The lowest band of a two-dimensional electron in a reversing magnetic field

H = −∂²/∂x² + (−i∂/∂y − A(x))² acts in the continuum plane. The field B = A′ is −1 for x < 0, 2 for 0 < x < 0.5, 0 for 0.5 < x < 2.5 and 1 for x > 2.5, and A(0) = 0. Enclose E, the bottom of the spectrum.

Bounds are rounded outwards (lower ones down, upper ones up), and the least values of G and the parabolas' minima are rounded down. Gaps come from the printed numbers.

Here A = −x, 2x, 1 and x − 1.5 in turn. For ψ = e^(iky)f(x), the potential for f is (A − k)², with lowest level E(k). The commutator of the two velocities gives H ≥ B ≥ −1. Dropping the field altogether gives 0.

From above, take f = 45 + 8x − 4x² on −2.5 < x < 4.5, and 0 elsewhere.
x | ∫f² | ∫f′² | ∫Af² | ∫A²f²
−2.5 to 0 | 6625/3 | 2680/3 | 38125/24 | 145625/84
0 to 0.5 | 16339/15 | 56/3 | 33377/60 | 39323/105
0.5 to 2.5 | 65536/15 | 224/3 | 65536/15 | 65536/15
2.5 to 4.5 | 19456/15 | 2528/3 | 30272/15 | 352384/105
The best k is ⟨A⟩ ≈ 0.95184, with energy 0.2041 + 1.0970 − 0.9060, so E ≤ 0.396.

At k = 0.9, for any continuous F, expanding ∫(f′ + Ff)² ≥ 0 bounds E(k) by the least of G = F′ − F² + (A − 0.9)².
x | F | G | least
below −1 | 0.16 + 0.7x | 1.4844 + 1.576x + 0.51x² | 0.266
−1 to −0.75 | 0.02 + 0.56x | 1.3696 + 1.7776x + 0.6864x² | 0.278
−0.75 to −0.5 | −0.1 + 0.4x | 1.2 + 1.88x + 0.84x² | 0.262
−0.5 to −0.25 | −0.2 + 0.2x | 0.97 + 1.88x + 0.96x² | 0.270
−0.25 to 0 | −0.27 − 0.08x | 0.6571 + 1.7568x + 0.9936x² | 0.280
0 to 0.25 | −0.27 + 0.16x | 0.8971 − 3.5136x + 3.9744x² | 0.267
0.25 to 0.5 | −0.31 + 0.32x | 1.0339 − 3.4016x + 3.8976x² | 0.291
0.5 to 0.75 | −0.29 + 0.28x | 0.2059 + 0.1624x − 0.0784x² | 0.267
0.75 to 1 | −0.29 + 0.28x | 0.2059 + 0.1624x − 0.0784x² | 0.283
1 to 1.25 | −0.29 + 0.28x | 0.2059 + 0.1624x − 0.0784x² | 0.286
1.25 to 1.5 | −0.29 + 0.28x | 0.2059 + 0.1624x − 0.0784x² | 0.273
1.5 to 1.75 | −0.29 + 0.28x | 0.2059 + 0.1624x − 0.0784x² | 0.250
1.75 to 2 | −0.36 + 0.32x | 0.2004 + 0.2304x − 0.1024x² | 0.251
2 to 2.25 | −0.52 + 0.4x | 0.1396 + 0.416x − 0.16x² | 0.265
2.25 to 2.5 | −0.79 + 0.52x | −0.0941 + 0.8216x − 0.2704x² | 0.269
2.5 to 2.75 | −0.89 + 0.56x | 5.5279 − 3.8032x + 0.6864x² | 0.260
2.75 to 3 | −0.89 + 0.56x | 5.5279 − 3.8032x + 0.6864x² | 0.259
above 3 | −1.91 + 0.9x | 3.0119 − 1.362x + 0.19x² | 0.571
So E(0.9) ≥ 0.250, against an uncertified estimate of 0.336.

Outside −2.5 ≤ k ≤ 3.5, |A − k| ≥ 2.5 for 0 ≤ x ≤ 2.5. Any zero of A − k then has 2.5 magnetic lengths of uniform field on each side. Cut out with Neumann ends, that oscillator starts above 0.98|B|, and the potential is higher everywhere else, so E(k) ≥ 0.98. In between, E(k) − k² is a minimum of functions linear in k, so it's concave and lies above its chords. Fine step potentials bound E(k) at each node:
k | E(k) ≥ | parabola below E back to the last node (rounded) | its minimum
−2.5 | 10.054 | – | –
0.3 | 0.632 | k² − 1.1650k + 0.8915 | 0.632 at 0.3
0.9 | 0.336 | k² − 1.6933k + 1.0500 | 0.333 at 0.85
1 | 0.337 | k² − 1.8900k + 1.2270 | 0.333 at 0.95
1.3 | 0.422 | k² − 2.0167k + 1.3537 | 0.336 at 1.01
2.1 | 0.888 | k² − 2.8175k + 2.3948 | 0.410 at 1.41
3.5 | 0.999 | k² − 5.5207k + 8.0715 | 0.451 at 2.76
The weakest stretch, 0.3 to 0.9, gives E ≥ 0.333.

Finite elements at k = 0.937 give E ≤ 0.335186. Adding nodes where the bound is weakest, with each E(k) bounded to five places:
nodes | weakest k | lower | gap/max abs(B) | seconds
2 | 1.25 | −4.1 | 2.2 | 1
4 | 0.64 | 0.20 | 0.068 | 2
7 | 0.85 | 0.3332 | 9.9e-4 | 3
10 | 0.95 | 0.335113 | 3.7e-5 | 4
With 10 nodes, the parabolas stay above the unrounded upper bound outside [0.9, 1], so any minimizing k lies there.

At k = 0.937, ⟨x⟩ ≈ 1.01, ⟨(A − k)²⟩ ≈ 0.145 and E″ ≈ 1.4, and the regions hold 0.2050, 0.1177, 0.5725 and 0.1048 of the state (uncertified). The band dips at least 0.664 below the bulk Landau level 1.